LiBe⁶⁺ at a bond length of 0.25: a moment bootstrap for the energy, and which identities to add

An electron moves around two fixed nuclei on the z axis: A, of charge 4, at z = −0.125, and B, of charge 3, at z = 0.125. Its distances are a from A and b from B. E is the ground-state energy. In atomic units, without the constant Coulomb energy between A and B,
  H = −∇²/2 + V, with V = −4/a − 3/b.
A large variational calculation gives E ≈ −18.6759 (computed), and the continuum starts at 0. The task is to prove a lower bound without a basis set.

Use the prolate spheroidal coordinates λ = 4(a + b) and μ = 4(a − b), and let p = λ² − μ², so that λ ≥ 1, −1 ≤ μ ≤ 1 and V = 8μ/p − 56λ/p. The lowest state is unique and has no nodes, so it is a function of λ and μ. With Δ = ∇²,
  |∇λ|² = 64(λ² − 1)/p, |∇μ|² = 64(1 − μ²)/p, ∇λ·∇μ = 0, Δλ = 128λ/p, Δμ = −128μ/p.

Let ψ be the lowest state, ⟨X⟩ the mean of X with weight |ψ|², and g = ∇ ln ψ. For any function f, ⟨f(H − E)⟩ = 0, which after integrating by parts reads
  ⟨f|g|²/2 + f(V − E) − Δf/4⟩ = 0.
For any vector field Y, integrating by parts gives
  ⟨Y·g + div Y/2⟩ = 0,
where div(h∇v) = ∇h·∇v + hΔv. Here Y and ∇f must stay bounded near the charges, have no jumps, and grow at most like a power, so that no boundary term is left. The bootstrap keeps a few of these identities, forgets that they come from a wave function, and allows any probability distribution of the configuration and of g that satisfies them. The bound is the lowest energy of any allowed distribution. An identity that this distribution already satisfies can't improve it alone. One that it violates may not either, if other distributions tie with it. To prove a bound, add the identities with multipliers, so that f and Y become sums. Completing the square in g gives
  ⟨f(V − E) − Δf/4 + div Y/2 − |Y|²/(2f)⟩ ≤ 0, provided that f ≥ 0.
So if the function in these brackets is nowhere negative with E₀ in place of E, then (E − E₀)⟨f⟩ ≥ 0, and E ≥ E₀. “Proved” means that this was verified rigorously for all configurations by Bernstein subdivision. Proved bounds are rounded down, and the gaps and their percentages come from the bounds and E as printed. Limits are for ε → 0⁺, and a vanishing probability can still add to a mean that is large there. The distributions are rounded, so they meet even the kept identities only to within about 3% of their terms.

Each round scans a list of 28 simple identities for single additions, taking each f with its matching Y. It also looks for groups, by adding all the identities up to some degree and, if they gain, dropping the least useful in turn. It sets aside additions that gain too little, are numerically doubtful, or would bring more than 6 new identities or 17 in all. Of the rest it keeps the one with the largest estimate of ln(old gap/new gap)/(n + 1), even if another has a better bound. Here n is the number of identities added, and the gap is to the computed E. Any other additions shown are picked afterwards, and only if their bounds are worse and don't nearly tie. The tests on the distributions also come afterwards, and play no part in the choice.

Start with (1) and (2):
  (1) f = 1: ⟨|g|²⟩/2 + 8⟨μ/p⟩ − 56⟨λ/p⟩ − E = 0.
  (2) Y = ∇λ: ⟨∇λ·g⟩ + 64⟨λ/p⟩ = 0.
With f = 1 and Y = ∇λ, E ≥ −32 is proved, which leaves a gap of 13 to the computed E.
The allowed distribution with the lowest energy is about this one (computed), which no wave function has:
  probability 1 at λ = 1/ε + 1, μ = 0 (far away, in the midplane), with g = −∇λ
  probability 2ε at λ = 1, μ = ε − 1 (at A), with g = −∇λ

Round 1. Some of the candidate identities, tested on this distribution with E = −32:
  (3) Y = ∇μ: ⟨∇μ·g⟩ − 64⟨μ/p⟩ = 0.
    Here the left side is 0 + 64.0 ≈ 64.0.
  (4) Y = μ∇μ: ⟨μ∇μ·g⟩ + 32⟨1/p⟩ − 96⟨μ²/p⟩ = 0.
    Here the left side is 0 + 32.0 − 96.0 ≈ −64.0.
  (5) Y = μ∇λ: ⟨μ∇λ·g⟩ + 64⟨λμ/p⟩ = 0.
    Here the left side is 0 − 64.0 ≈ −64.0.
  (6) f = μ: ⟨μ|g|²⟩/2 + 32⟨μ/p⟩ − 56⟨λμ/p⟩ + 8⟨μ²/p⟩ − E⟨μ⟩ = 0.
    Here the left side is 0 − 32.0 + 56.0 + 8.0 + 0 ≈ 32.0.
  (7) f = λ: ⟨λ|g|²⟩/2 − 32⟨λ/p⟩ − 56⟨λ²/p⟩ + 8⟨λμ/p⟩ − E⟨λ⟩ = 0.
    Here the left side tends to +∞.
  (8) Y = λ∇λ: ⟨λ∇λ·g⟩ + 96⟨λ²/p⟩ − 32⟨1/p⟩ = 0.
    Here the left side tends to −∞.
Adding identities to those kept so far would give (computed):
  (3): E ≥ −24.5
  (3) and (4): E ≥ −19.2
  (5): no gain (meaning under about 1% of what is left to gain)
  (5) and (6): E ≥ −26.2
  (7) and (8): E ≥ −29.5
  (4): E ≥ −20.6
Keep (3) and (4). With f = 1 and Y = 0.72∇λ + (0.139 − 0.2μ)∇μ, E ≥ −19.26 is proved, which leaves a gap of 0.58.
The allowed distribution with the lowest energy is about this one (computed), which no wave function has:
  probability 0.83 at λ = 1.91, μ = −0.46 (0.18 from A), with g = −0.72∇λ − 0.231∇μ
  probability 0.17 at λ = 1.9, μ = 1 (on the axis, 0.11 from B), with g = −0.72∇λ + 0.061∇μ

Round 2. Some of the candidate identities, tested on this distribution with E = −19.26:
  (8) as above.
    Here the left side is −71 + 107 − 10 ≈ 26.
  (9) f = λ²: ⟨λ²|g|²⟩/2 + 32⟨1/p⟩ − 96⟨λ²/p⟩ − 56⟨λ³/p⟩ + 8⟨λ²μ/p⟩ − E⟨λ²⟩ = 0.
    Here the left side is 50 + 10 − 107 − 119 − 1 + 70 ≈ −97.
  (10) Y = μ²∇μ: ⟨μ²∇μ·g⟩ + 64⟨μ/p⟩ − 128⟨μ³/p⟩ = 0.
    Here the left side is −0.60 − 2.94 − 5.33 ≈ −8.87.
  (11) Y = λ∇μ: ⟨λ∇μ·g⟩ − 64⟨λμ/p⟩ = 0.
    Here the left side is −5.38 + 5.66 ≈ 0.28.
  (6) as above.
    Here the left side is −2.21 − 1.47 + 4.95 + 0.93 − 4.08 ≈ −1.88.
  (5) as above.
    Here the left side is 5.72 − 5.66 ≈ 0.06.
Adding identities to those kept so far would give (computed):
  (8), (9) and (10): E ≥ −18.80
  (11): no gain
  (5) and (6): E ≥ −19.18
Keep (8), (9) and (10). Leaving one of them out would give, for example (computed):
  (8) and (9) alone: E ≥ −18.87
  (9) and (10) alone: E ≥ −19.16
With f = 1 + 0.0045λ² and Y = (0.6713 + 0.033λ)∇λ + (0.1395 − 0.196μ − 0.013μ²)∇μ, E ≥ −18.8 is proved, which leaves a gap of 0.12.
The allowed distribution with the lowest energy is about this one (computed), which no wave function has:
  probability 0.37 at λ = 1.59, μ = −0.54 (0.13 from A), with g = −0.716∇λ − 0.239∇μ
  probability 0.34 at λ = 4, μ = −1 (on the axis, 0.38 from A), with g = −0.749∇λ − 0.301∇μ
  probability 0.29 at λ = 1.55, μ = 0.59 (0.12 from B), with g = −0.715∇λ − 0.019∇μ

Round 3. Some of the candidate identities, tested on this distribution with E = −18.8:
  (6) as above.
    Here the left side is −6.55 − 0.92 + 5.80 + 0.96 − 6.93 ≈ −7.64.
  (5) as above.
    Here the left side is 17.2 − 6.6 ≈ 10.6.
  (12) f = μ²: ⟨μ²|g|²⟩/2 − 32⟨1/p⟩ + 96⟨μ²/p⟩ − 56⟨λμ²/p⟩ + 8⟨μ³/p⟩ − E⟨μ²⟩ = 0.
    Here the left side is 8.5 − 10.5 + 11.5 − 13.6 − 0.2 + 10.3 ≈ 6.0.
  (11) as above.
    Here the left side is −3.02 + 6.63 ≈ 3.61.
  (13) Y = μ²∇λ: ⟨μ²∇λ·g⟩ + 64⟨λμ²/p⟩ = 0.
    Here the left side is −22.8 + 15.6 ≈ −7.2.
Adding identities to those kept so far would give (computed):
  (5) and (6): E ≥ −18.786
  (5): E ≥ −18.786
  (11): E ≥ −18.785
  (12) and (13): E ≥ −18.757
Keep (12) and (13). Leaving one of them out would give, for example (computed):
  (12) alone: E ≥ −18.778
  (13) alone: E ≥ −18.783
With f = 1 + 0.005λ² + 0.035μ² and Y = (0.6704 + 0.035λ + 0.022μ²)∇λ + (0.1395 − 0.1624μ − 0.009μ²)∇μ, E ≥ −18.758 is proved, which leaves a gap of 0.082.
The allowed distribution with the lowest energy is about this one (computed), which no wave function has:
  probability 0.372 at λ = 3.82, μ = −0.56 (0.41 from A), with g = −0.748∇λ − 0.21∇μ
  probability 0.34 at λ = 1.53, μ = −0.34 (0.15 from A), with g = −0.715∇λ − 0.19∇μ
  probability 0.21 at λ = 1.51, μ = 0.67 (0.11 from B), with g = −0.714∇λ − 0.026∇μ
  probability 0.071 at λ = 1.66, μ = −1 (on the axis, 0.083 from A), with g = −0.716∇λ − 0.279∇μ
  probability 0.007 at λ = 3.7, μ = −1 (on the axis, 0.34 from A), with g = −0.745∇λ − 0.265∇μ

Round 4. Some of the candidate identities, tested on this distribution with E = −18.758:
  (7) as above.
    Here the left side is 35.7 − 18.4 − 62.6 − 0.7 + 45.1 ≈ −0.9.
  (14) Y = λ²∇λ: ⟨λ²∇λ·g⟩ + 128⟨λ³/p⟩ − 64⟨λ/p⟩ = 0.
    Here the left side is −298 + 334 − 37 ≈ −1.
  (15) f = λ³: ⟨λ³|g|²⟩/2 + 96⟨λ/p⟩ − 192⟨λ³/p⟩ − 56⟨λ⁴/p⟩ + 8⟨λ³μ/p⟩ − E⟨λ³⟩ = 0.
    Here the left side is 387 + 55 − 501 − 414 − 8 + 438 ≈ −43.
  (5) as above.
    Here the left side is 11.8 − 5.7 ≈ 6.1.
  (16) f = λμ: ⟨λμ|g|²⟩/2 + 8⟨λμ²/p⟩ − 56⟨λ²μ/p⟩ − E⟨λμ⟩ = 0.
    Here the left side is −15.4 + 1.6 + 15.6 − 17.0 ≈ −15.2.
  (17) Y = λμ∇λ: ⟨λμ∇λ·g⟩ + 96⟨λ²μ/p⟩ − 32⟨μ/p⟩ = 0.
    Here the left side is 41.0 − 26.7 + 1.0 ≈ 15.3.
  (18) Y = λ³∇λ: ⟨λ³∇λ·g⟩ + 160⟨λ⁴/p⟩ − 96⟨λ²/p⟩ = 0.
    Here the left side is −1030 + 1180 − 110 ≈ 40.
Adding identities to those kept so far would give (computed):
  (14): E ≥ −18.751
  (5): E ≥ −18.751
  (7): E ≥ −18.753
  (16) and (17): E ≥ −18.752
  (7), (14), (15) and (18): E ≥ −18.730
Keep (7), (14), (15) and (18). Leaving one of them out would give, for example (computed):
  (7), (14) and (15) alone: E ≥ −18.750
  (7), (15) and (18) alone: E ≥ −18.753
With f = 1 + 0.216λ − 0.0849λ² + 0.036μ² + 0.01046λ³ and Y = (0.7575 + 0.118λ − 0.054λ² + 0.026μ² + 0.008λ³)∇λ + (0.161 − 0.1897μ − 0.01μ²)∇μ, E ≥ −18.732 is proved, which leaves a gap of 0.056.
One more round was tried, but did not end in a better proved bound.

With 13 identities, the gap is 0.42% of the first one, and 0.30% of the binding energy.